Adsorbed layer on the stuffed honeycomb lattice, with V₁, V₁′, W₁, W₂, ε_A and ε_B

The infinite stuffed honeycomb lattice consists of the integer points (x, y), of type A where x − y is divisible by 3 and B elsewhere, with metric R² = x² + xy + y². Each site has an occupation n = 0 or 1, and H = Σ V nᵢnⱼ + Σ W nᵢnⱼnₖ, counting each pair once, with couplings labelled by symmetry class. A particle also costs ε_A on type A and ε_B on type B. The particles model adatoms on the top (A) and hollow (B) sites of a close-packed layer, ignoring any lower symmetry of the substrate. W₁ acts on every image of the equilateral triangle (0,0), (1,0), (0,1) (2 per site). W₂ acts on every image of the triangle (−1,0), (0,0), (0,1) (2 per site).

class | R² | example | pairs per site
1 | 1 | (0,0) to (1,0), A–B | 2
1′ | 1 | (1,0) to (0,1), B–B | 1

Bound the least energy per site E₀ at each coverage θ from 0 to 1, for (V₁, V₁′, W₁, W₂, ε_A, ε_B) = (12, 5, −2, 2, 0, 10), (8, 7, 2, 1, 7, 0), (12, 12, −3, −3, 0, 11), (8, −3, 1, 2, 7, 0) and (12, 9, −5, −3, 0, 5).

With spatial averages θ = ⟨n⟩, P = ⟨nᵢnⱼ⟩ and T = ⟨nᵢnⱼnₖ⟩, the energy per site is E = 2V₁P₁ + V₁′P₁′ + 2W₁T₁ + 2W₂T₂ + (1/3)ε_A θ_A + (2/3)ε_B θ_B. An inequality that holds in every state of a small cluster can be averaged over all the cluster's symmetry images. That makes it a linear constraint on these moments in any configuration, periodic or not. Below, a, b, c, … are the values on a cluster's sites, in order, and brackets give the classes of their pairs. Coexisting domains of two structures attain the chord between their points (θ, E). Kanamori's method proves a chord to be E₀ by writing E minus the chord as a sum of nonnegative terms. Overall θ = (θ_A + 2θ_B)/3.

For (12, 5, −2, 2, 0, 10), E = (20/3)θ_B + 24P₁ + 5P₁′ − 4T₁ + 4T₂. A search of periodic cells suggests these structures, with moments (θ_A, θ_B, P₁, P₁′, T₁, T₂):
I: the empty lattice; (0, 0, 0, 0, 0, 0); θ = 0, E = 0
II: particles on type A and vacancies on type B; (1, 0, 0, 0, 0, 0); θ = 1/3, E = 0
III: vacancies on type A and particles on type B; (0, 1, 0, 1, 0, 0); θ = 2/3, E = 35/3
IV: the full lattice; (1, 1, 1, 1, 1, 1); θ = 1, E = 107/3

On the equilateral triangle a (0,0), b (1,0), c (0,1) [types ABB; ab, ac in class 1; abc in T₁], ⟨ab(1−c) + ac(1−b)⟩ = 2P₁ − 2T₁, so L₁ = P₁ − T₁ ≥ 0.
Chord I–II is exact, as E = 4L₁ + (20/3)θ_B + 20P₁ + 5P₁′ + 4T₂ ≥ 0.
On (0,0), (1,0) [types AB; in class 1], L₂ = ⟨(1−a)(1−b)⟩ = 1 − θ_A − θ_B + P₁ ≥ 0.
On the equilateral triangle a (0,0), b (1,0), c (0,1) [types ABB; ab, ac in class 1; bc in 1′], the integer N = a+b+c has ⟨N⟩ = θ_A + 2θ_B and ⟨N²⟩ = θ_A + 2θ_B + 4P₁ + 2P₁′, so (N−1)(N−2) ≥ 0 gives L₃ = 1 − θ_A − 2θ_B + 2P₁ + P₁′ ≥ 0.
Chord II–III is exact, as E − (35θ − 35/3) = 4L₁ + (20/3)L₂ + 5L₃ + (10/3)P₁ + 4T₂ ≥ 0.
On (1,0), (0,1) [types BB; in class 1′], L₄ = ⟨(1−a)(1−b)⟩ = 1 − 2θ_B + P₁′ ≥ 0.
On (−1,0), (0,0), (0,1) [types BAB; ab, bc in class 1; abc in T₂], L₅ = ⟨b(1−a)(1−c)⟩ = θ_A − 2P₁ + T₂ ≥ 0.
Chord III–IV is exact, as E − (72θ − 109/3) = 4L₁ + 28L₂ + 5L₄ + 4L₅ + (10/3)(1 − θ_B) ≥ 0.

So at chemical potential μ the ground state has θ = 1/3 for 0 < μ < 35 and θ = 2/3 for 35 < μ < 72. A linear program at fixed θ also bounds E₀, starting from the range that the one-site moments leave each term alone (Fréchet's inequalities). The table gives its bound at the θ of II and III as larger clusters are admitted, and the worst gap there, relative to the 17/3 by which III beats a random arrangement with the same θ, which has E = 52/3.

θ | 1/3 | 2/3 | gap
each term alone (Fréchet) | 0 | 103/9 | 3.9%
plus L on ≤ 3 sites | 0 | 35/3 | 0

For (8, 7, 2, 1, 7, 0), E = (7/3)θ_A + 16P₁ + 7P₁′ + 4T₁ + 2T₂. The candidates are:
I: θ = 0, E = 0
V: particles only where x − y ≡ 1 mod 3 (3-site cell); (0, 1/2, 0, 0, 0, 0); θ = 1/3, E = 0
III: θ = 2/3, E = 7
IV: θ = 1, E = 94/3

Chord I–V is exact, as E = (7/3)θ_A + 16P₁ + 7P₁′ + 4T₁ + 2T₂ ≥ 0.
Chord V–III is exact, as E − (21θ − 7) = (14/3)L₃ + (7/3)L₄ + (20/3)P₁ + 4T₁ + 2T₂ ≥ 0.
On (0,0), (1,0), (0,1) [types ABB; ab, ac in 1; bc in 1′; abc in T₁], ⟨b(1−a)(1−c) + c(1−a)(1−b)⟩ = 2θ_B − 2P₁ − 2P₁′ + 2T₁, so L₆ = θ_B − P₁ − P₁′ + T₁ ≥ 0.
Chord III–IV is exact, as E − (73θ − 125/3) = 24L₂ + 11L₄ + 2L₅ + 4L₆ + (20/3)(1 − θ_B) ≥ 0.
So θ = 1/3 for 0 < μ < 21 and θ = 2/3 for 21 < μ < 73.

For (12, 12, −3, −3, 0, 11), E = (22/3)θ_B + 24P₁ + 12P₁′ − 6T₁ − 6T₂. The candidates are:
I: θ = 0, E = 0
II: θ = 1/3, E = 0
VI: vacancies only where x − y ≡ 1 mod 3 (3-site cell); (1, 1/2, 1/2, 0, 0, 1/2); θ = 2/3, E = 38/3
IV: θ = 1, E = 94/3

On the sites of L₅, ⟨ab(1−c) + bc(1−a)⟩ = 2P₁ − 2T₂, so L₇ = P₁ − T₂ ≥ 0.
Chord I–II is exact, as E = 6L₁ + 6L₇ + (22/3)θ_B + 12P₁ + 12P₁′ ≥ 0.
On (0,0), (1,0), (0,1) [types ABB; bc in class 1′; abc in T₁], L₈ = ⟨bc(1−a)⟩ = P₁′ − T₁ ≥ 0.
Chord II–VI is exact, as E − (38θ − 38/3) = (22/3)L₂ + (16/3)L₃ + 6L₇ + 6L₈ + (2/3)P₁′ ≥ 0.
Chord VI–IV is exact, as E − (56θ − 74/3) = 18L₂ + 6L₄ + 6L₇ + 6L₈ + (2/3)(1 − θ_A) ≥ 0.
So θ = 1/3 for 0 < μ < 38 and θ = 2/3 for 38 < μ < 56.

For (8, −3, 1, 2, 7, 0), E = (7/3)θ_A + 16P₁ − 3P₁′ + 2T₁ + 4T₂. The candidates are:
I: θ = 0, E = 0
III: θ = 2/3, E = −3
IV: θ = 1, E = 64/3

Chord I–III is exact, as E + (9/2)θ = L₁ + 3L₆ + (23/6)θ_A + 18P₁ + 4T₂ ≥ 0.
Chord III–IV is exact, as E − (73θ − 155/3) = 26L₂ + 4L₅ + 2L₆ + (74/3)(1 − θ_B) + (1 − P₁′) ≥ 0.
So θ = 2/3 for −9/2 < μ < 73.

For (12, 9, −5, −3, 0, 5), E = (10/3)θ_B + 24P₁ + 9P₁′ − 10T₁ − 6T₂. The candidates are:
I: θ = 0, E = 0
II: θ = 1/3, E = 0
IV: θ = 1, E = 61/3

Chord I–II is exact, as E = 10L₁ + 6L₇ + (10/3)θ_B + 8P₁ + 9P₁′ ≥ 0.
On the sites of L₆, L₉ = ⟨(1−a)(1−b)(1−c)⟩ = 1 − θ_A − 2θ_B + 2P₁ + P₁′ − T₁ ≥ 0.
Chord II–IV is exact, as E − ((61/2)θ − 61/6) = L₁ + (10/3)L₂ + 6L₇ + (13/6)L₈ + (41/6)L₉ ≥ 0.
So θ = 1/3 for 0 < μ < 61/2. At θ = 1/3 the linear program's bound, with Fréchet's inequalities always kept, drops from 0 to −8/9 without L₇. No other single L matters there.

The searches whose results were kept took 0.7 s.